Weighted Anderson clusters for a spin-(½, 1) Heisenberg strip with two sites, one triangle and two pentagons per cell

Each cell n ∈ ℤ has spins aₙ and bₙ of lengths ½ and 1 (ħ = 1), and

H = Σₙ [aₙ·bₙ + aₙ·bₙ₊₁ + aₙ·aₙ₊₂ + 0.75 bₙ·aₙ₊₂].

Bound the ground-state energy per cell, e, by sharing each coupling among its copies in a finite cluster, equally and then optimally.

Gaps come from the printed, rounded bounds.

If the translates of K add up to H, then e is at least K's lowest level. All bounds are verified and rounded outwards. On the consecutive sites a₁, b₁, a₂, b₂, a₃ (written a₁…a₃), equal shares give

K = (1/2) (a₁·b₁ + a₂·b₂) + a₁·b₂ + a₁·a₃ + (3/4) b₁·a₃.

The sectors of K begin at −2.294 for total spin ½ (6 multiplets), −1.714 for 3/2 (7), −0.881 for 5/2 (4) and 1.625 for 7/2 (1). So e ≥ −2.294.

The lowest multiplet has ⟨a₁·b₁⟩ = −0.08 and ⟨a₂·b₂⟩ = −0.99. To first order, moving part of a positive coupling to a copy with a higher mean raises the level. Optimizing and rounding gives

K = a₁·b₁ + a₁·b₂ + a₁·a₃ + 0.75 b₁·a₃.

The sectors of K begin at −2 for total spin ½, −2 for 3/2, −1.375 for 5/2 and 1.625 for 7/2. So e ≥ −2. These shares leave a₂ out altogether.

Matrix-product states of bond dimension χ give e ≤ −1.437 (χ = 2), −1.541 (χ = 4), −1.599 (χ = 8) and −1.603 (χ = 16 to 48). For 8 of the 12 clusters tried, picked by their results, the table has the lower bound with equal shares, that level's total spin, and the bound with optimized shares. A gap is the distance to −1.603 as a fraction of |e| ≈ 1.603.

cluster | spins | states | equal shares | total spin | gap | optimized | gap | time
a₁…a₃ | 5 | 72 | −2.294 | ½ | 43% | −2 | 25% | 0.02 s
a₁…b₃ | 6 | 216 | −1.995 | 3/2 | 24% | −1.954 | 22% | 0.06 s
b₁…b₄ | 7 | 648 | −1.865 | 5/2 | 16% | −1.790 | 12% | 0.09 s
a₁…b₄ | 8 | 1296 | −1.788 | 2 | 12% | −1.684 | 5.1% | 0.1 s
a₁…a₅ | 9 | 2592 | −1.818 | 3/2 | 13% | −1.661 | 3.6% | 0.4 s
a₁…b₅ | 10 | 7776 | −1.725 | 5/2 | 7.6% | −1.641 | 2.4% | 1 s
b₁…a₆ | 10 | 7776 | −1.776 | 5/2 | 11% | −1.651 | 3.0% | 2 s
a₁…a₆ | 11 | 15552 | −1.759 | 2 | 9.7% | −1.633 | 1.9% | 4 s

So −1.633 ≤ e ≤ −1.603. The lower bound comes from the row a₁…a₆, by a separate certificate that is not printed. Optimized, a₁…b₄ already beats the −1.725 of ten spins with equal shares. On a₁…a₅ optimizing gains 0.157. With the rest kept equal, reweighting aₙ·bₙ, aₙ·bₙ₊₁ and aₙ·aₙ₊₂ alone recovers 54% of the unrounded gain; bₙ·aₙ₊₂ alone, 29% (separate gains need not add up).

On a₁…a₆, the rounded shares below, listed from left to right, prove e ≥ −1.635. This cluster's −1.633 in the table above uses the shares before rounding. At the optimum, some state of the lowest level gives all copies of a term one mean. The means are uncertified.

term | copies' means at equal shares | new shares | common mean at the optimum | trial state
aₙ·bₙ | −0.63, −0.58, −0.48, −0.27, −0.83 | 0.06, 0.09, 0.3, 0.51, 0.04 | −0.627 | −0.657
aₙ·bₙ₊₁ | −0.81, −0.83, −0.74, −0.85 | 0.06, 0.05, 0.39, 0.5 | −0.728 | −0.710
aₙ·aₙ₊₂ | 0.10, 0.10, 0.06, 0.06 | 0.24, 0.33, 0.24, 0.19 | 0.114 | 0.132
bₙ·aₙ₊₂ | −0.56, −0.48, −0.52, −0.97 | 0.22, 0.38, 0.07, 0.08 | −0.524 | −0.491

Periodic rings have the uncertified energies per cell −1.5903 for 5 cells (above [−1.633, −1.603]) and −1.6140 for 6 (inside).

With coupling J on bₙ·aₙ₊₂, the cluster a₁…a₃ has these rounded best shares. The upper bounds use χ ≤ 16.

J | equal-share bound | shares of aₙ·bₙ | e ≥ | e ≤
0.375 | −1.932 | 1, 0 | −1.625 | −1.462
1.125 | −2.663 | 1, 0 | −2.375 | −1.821
1.5 | −3.035 | 1, 0 | −2.75 | −2.092
2.25 | −3.781 | 1, 0 | −3.5 | −2.720